Temple and Schur bounds for V₄Cr₂ as a singly bridged pair of triangles

Sites 1, 2, 5, 6 are V⁴⁺ (s = 1/2); sites 3, 4 are Cr³⁺ (s = 3/2). H = Σ J Sᵢ·Sⱼ over 7 bonds (model values, cm⁻¹):
J = 60 on 1–2, 5–6
J = 40 on 4–6
J = 30 on 1–3, 2–3, 4–5
J = 4 on 3–4
Bound E(S), the lowest energy of total spin S, and find the ground state's spin.

Bounds are rounded outwards (lower ones down, upper ones up), and the squared elements w and the terms of Schur's sum are rounded up. Errors and differences come from the printed numbers.

With S(…) summing spins, H is H₀ = 60 S₁·S₂ + 30 S(1,2)·S₃ + 30 S₄·S₅ + 40 S(4,5)·S₆ plus V = 4 S₃·S₄ + 20 S₅·S₆. If S(1,2), S(1,2,3), S(4,5) and S(4,5,6) have spins a, b, c and d, H₀ has Kambe's levels ε = 15 a(a+1) + 15 b(b+1) − 5 c(c+1) + 20 d(d+1) − 183.75. Piece by piece,
  4 S₃·S₄ ≥ −4×(3/2)×(3/2 + 1) = −15
  20 S₅·S₆ ≥ −20×(1/2)×(1/2 + 1) = −15
So V ≥ −15 − 15 = −30.

By Weyl, a sector's nth level is at least its nth ε − 30; ρ is this bound for n = 2. Its first Kambe state has ⟨H⟩ = η ≥ E, where each bond of V adds J × projection factors × the dot product of the groups it joins. V's squared elements w to other states follow from 6j symbols, and only nonzero ones are listed. Temple gives E ≥ η − Σw/(ρ − η) if η < ρ. The Schur complement gives E ≥ L if L < ρ and Σ w/(ε − 30 − L) ≤ η − L.

S = 0, 6 multiplets: (a, b, c, d) = (1, 1/2, 1, 1/2) at ε = −137.5, (0, 3/2, 2, 3/2) at −82.5, (0, 3/2, 1, 3/2) at −62.5, (1, 3/2, 2, 3/2) at −52.5, …
  η = −137.5 + 4×(5/3)×(5/3)×(−3/4) + 20×(−1/4)×(−1) = −845/6, between −140.8334 and −140.8333, and ρ = −112.5.
  To (1, 3/2, 2, 3/2) at −52.5: w = 4²×25/48 < 8.334
  To (1, 3/2, 1, 3/2) at −32.5: w = 4²×125/144 < 13.89
  Temple: E ≥ −140.8334 − 22.224/28.3333 ≥ −141.618.
  Schur: L = −141.153 works, as 8.334/58.653 + 13.89/78.653 ≤ 0.1421 + 0.1766 = 0.3187 ≤ 0.3196.

S = 1, 14 multiplets: (a, b, c, d) = (1, 1/2, 1, 1/2) at ε = −137.5, (0, 3/2, 1, 1/2) at −122.5, (1, 1/2, 2, 3/2) at −97.5, (1, 3/2, 1, 1/2) at −92.5, …
  η = −137.5 + 4×(5/3)×(5/3)×(1/4) + 20×(−1/4)×(−1) = −2335/18, between −129.7223 and −129.7222, and ρ = −152.5.
  To (1, 1/2, 2, 3/2) at −97.5: w = 4²×125/216 < 9.26
  To (1, 3/2, 1, 1/2) at −92.5: w = 4²×125/81 < 24.7
  To (1, 1/2, 1, 3/2) at −77.5: w = 4²×625/648 < 15.44
  To (1, 3/2, 2, 3/2) at −52.5: w = 4²×125/432 < 4.63
  To (1, 3/2, 1, 3/2) at −32.5: w = 4²×625/1296 < 7.717
  Temple fails, as η ≥ ρ.
  Schur: L = −152.501 works, as 9.26/25.001 + 24.7/30.001 + 15.44/45.001 + 4.63/70.001 + 7.717/90.001 ≤ 0.3704 + 0.8234 + 0.3432 + 0.0662 + 0.0858 = 1.689 ≤ 22.7787. Only L < ρ stops L from rising, although V doesn't couple the first state to the second.

S = 2, 15 multiplets: (a, b, c, d) = (0, 3/2, 1, 1/2) at ε = −122.5, (1, 1/2, 2, 3/2) at −97.5, (1, 3/2, 1, 1/2) at −92.5, (0, 3/2, 2, 3/2) at −82.5, …
  η = −122.5 + 4×(5/3)×(3/4) + 20×(−1/4)×(−1) = −112.5, and ρ = −127.5.
  To (0, 3/2, 2, 3/2) at −82.5: w = 4²×15/16 = 15
  To (0, 3/2, 1, 3/2) at −62.5: w = 4²×25/16 = 25
  Temple fails, as η ≥ ρ.
  Schur: L = −127.501 works, as 15/15.001 + 25/35.001 ≤ 1 + 0.7143 = 1.7143 ≤ 15.001. Only L < ρ stops L from rising, although V doesn't couple the first state to the second.

Diagonalization certifies −141.063318 ≤ E(0) ≤ −141.063317. Errors from that upper end, relative to η − E ≈ −140.8333 + 141.063317 = 0.230017, with Schur and Ritz keeping the lowest Kambe states exactly:
  Weyl: ≥ −167.5 (11493%)
  Temple: ≥ −141.618 (241%)
  1 to 3 states: ≥ −141.153 (39%), ≤ −140.8333 (100%)
  5 states: ≥ −141.063326 (<0.01%), ≤ −141.063237 (0.035%)

For other spins Weyl gives E(3) ≥ −112.5 from (0, 3/2, 2, 3/2), E(4) ≥ −12.5 from (0, 3/2, 2, 5/2), E(5) ≥ 92.5 from (1, 5/2, 2, 5/2). That leaves S = 0 and 1 open. With every sector diagonalized, E(0) ≤ −141.063317 and any other spin has E ≥ −131.1184, so 0 is lowest, by at least 9.944917 cm⁻¹.